Band bottom of a hexagonal array of quantum dots with space group P6₁22

A particle in the infinite continuum has H = −∇²/(4π²) + V. The cell is spanned by two unit vectors 120° apart and a perpendicular one of length 1. With centres in fractional coordinates, V = −1.5 in balls of radius 0.19 centred at (0, 0.45, 1/3), (0, 0.55, 5/6), (0.45, 0, 0), (0.45, 0.45, 1/6), (0.55, 0, 1/2) and (0.55, 0.55, 2/3); and V = 0 elsewhere. Bound its least energy E₀.

Bounds are rounded outwards (lower ones down, upper ones up), and each term in a sum's upper bound is rounded up. Percentage widths come from the printed numbers.

The balls fill f = 6×(4π/3)×0.19³/(√3/2) ≈ 0.1990536 of the cell. So ⟨V⟩ ≈ −0.2985804, its variance is σ² ≈ 0.35872, and −1.5 ≤ E₀ ≤ −0.2985. Wave vectors are listed in the reciprocal basis, so exp(2πi G·r) is periodic for integers G = (h, j, l), and |G|² = (4/3)[h² + hj + j² + 0.75l²]. The ground state is periodic, and every wave but the constant has kinetic energy t = |G|² ≥ 1. Temple's bound fails, since 1 − 1.5 doesn't exceed ⟨V⟩. Capping all those t at 1 lowers H to 1 + V minus the projector on the constant. So E is a lower bound if 1 + V − E is positive, with harmonic mean at least 1. At E = −0.8509 that mean is 1/(0.1990536/0.3509 + 0.8009464/1.8509) ≈ 1.000001.

The Fourier coefficients are V(G) = V f F S, where F = 3(sin x − x cos x)/x³ at x = 2π|G| × radius, and S is the mean of exp(−2πi G·r) over the centres. Let w sum |V(G)|² over a set of equivalent G, so that by Parseval the w total σ². Among the first shells, it vanishes for (0, 0, 1) and (0, 0, 2). Off the constant, H ≥ t − 1.5, so by the Schur complement any E below −0.5 with Σ w/(t − 1.5 − E) ≤ ⟨V⟩ − E is a lower bound. Try E = −0.5001, with F and w calculated from unrounded values:

G | count | t | x | F | S | w | w/(t − 0.9999) ≤
(1, 0, 0) | 6 | 4/3 | 1.38 | 0.822 | −0.301 | 0.032715 | 0.09812
(1, 0, 1) | 12 | 7/3 | 1.82 | 0.705 | −0.089 − 0.155i | 0.0169 | 0.01268
(1, 1, 0) | 6 | 4 | 2.39 | 0.535 | −0.364 | 0.02029 | 0.00677
(1, 1, 1) | 12 | 5 | 2.67 | 0.447 | 0.080 + 0.046i | 0.001843 | 0.00047
(2, 0, 0) | 6 | 16/3 | 2.76 | 0.420 | 0.873 | 0.07171 | 0.01655
(1, 0, 2) | 12 | 16/3 | 2.76 | 0.420 | −0.325 + 0.563i | 0.07965 | 0.01839

The remaining 0.1356, or 38% of σ², has t ≥ 19/3 and adds at most 0.02543. The total, 0.17841, is under ⟨V⟩ − E ≥ 0.20151, so E₀ ≥ −0.5001, which beats −0.8509.

In real space, cut out a ball of radius 0.239 around each dot, with a free (Neumann) wall, which can only lower the energy. These don't overlap, and H ≥ 0 between them. At E = −0.7922 the radial solution sin(qr)/r has q ≈ 5.286, no node, and u′/u ≈ −1.901 at r = 0.19. The outer solution, with decay rate 5.592 and no slope at the wall, has the lower value −1.902 there. Joined, they make a positive u with Hu ≥ Eu, so E₀ ≥ −0.7922, which is no better than −0.5001.

Now keep all waves below t = Λ, and write [g] for a function's matrix in them. Schur's bound subtracts ([V²] − [V]²)/(Λ − 1.5 − E) from [V]. Capping the kinetic energy at Λ replaces [V] by [1/(Λ + V − E)]⁻¹ − Λ + E, since a positive g is at least [1/g]⁻¹. Either way, E is a lower bound if t plus that matrix has no eigenvalue below E.

waves | Λ | Ritz (upper) | Schur | capped | width/(⟨V⟩ − E₀) | time
1 | 1 | −0.29 | −1.01 | −0.86 | 683% | 5 ms
21 | 4 | −0.32 | −0.46 | −0.44 | 144% | 8 ms
59 | 19/3 | −0.371 | −0.407 | −0.402 | 37% | 21 ms
145 | 12 | −0.379 | −0.391 | −0.391 | 14% | 0.1 s
405 | 25 | −0.3808 | −0.3852 | −0.3851 | 5.2% | 1.3 s
1057 | 44 | −0.3820 | −0.3837 | −0.3837 | 2.0% | 19 s

So −0.3837 ≤ E₀ ≤ −0.3820. The table's percentages take ⟨V⟩ − E₀ as 0.0834196. From 145 waves on, the width falls about as Λ^−1.5. The Ritz state has kinetic energy 0.094, and 32% of its weight in the balls, which fill 20%.

Second-order perturbation theory has Σw/t ≈ 0.02454 + 0.00724 + 0.00507 + 0.00037 + 0.01345 + 0.01493, plus at most 0.02142. Its energy, in [−0.3857, −0.3641], isn't placed on either side of E₀ by these bounds.

At other strengths:

V scaled by | ⟨V⟩ | capped, one wave | E₀ from 405 waves
−1 | 0.2986 | 0.1257 | [0.2346, 0.2371]
0.25 | −0.0746 | −0.1026 | [−0.07952, −0.07929]
1 | −0.2986 | −0.8509 | [−0.3851, −0.3808]
4 | −1.1943 | −5.2285 | [−2.812, −2.736]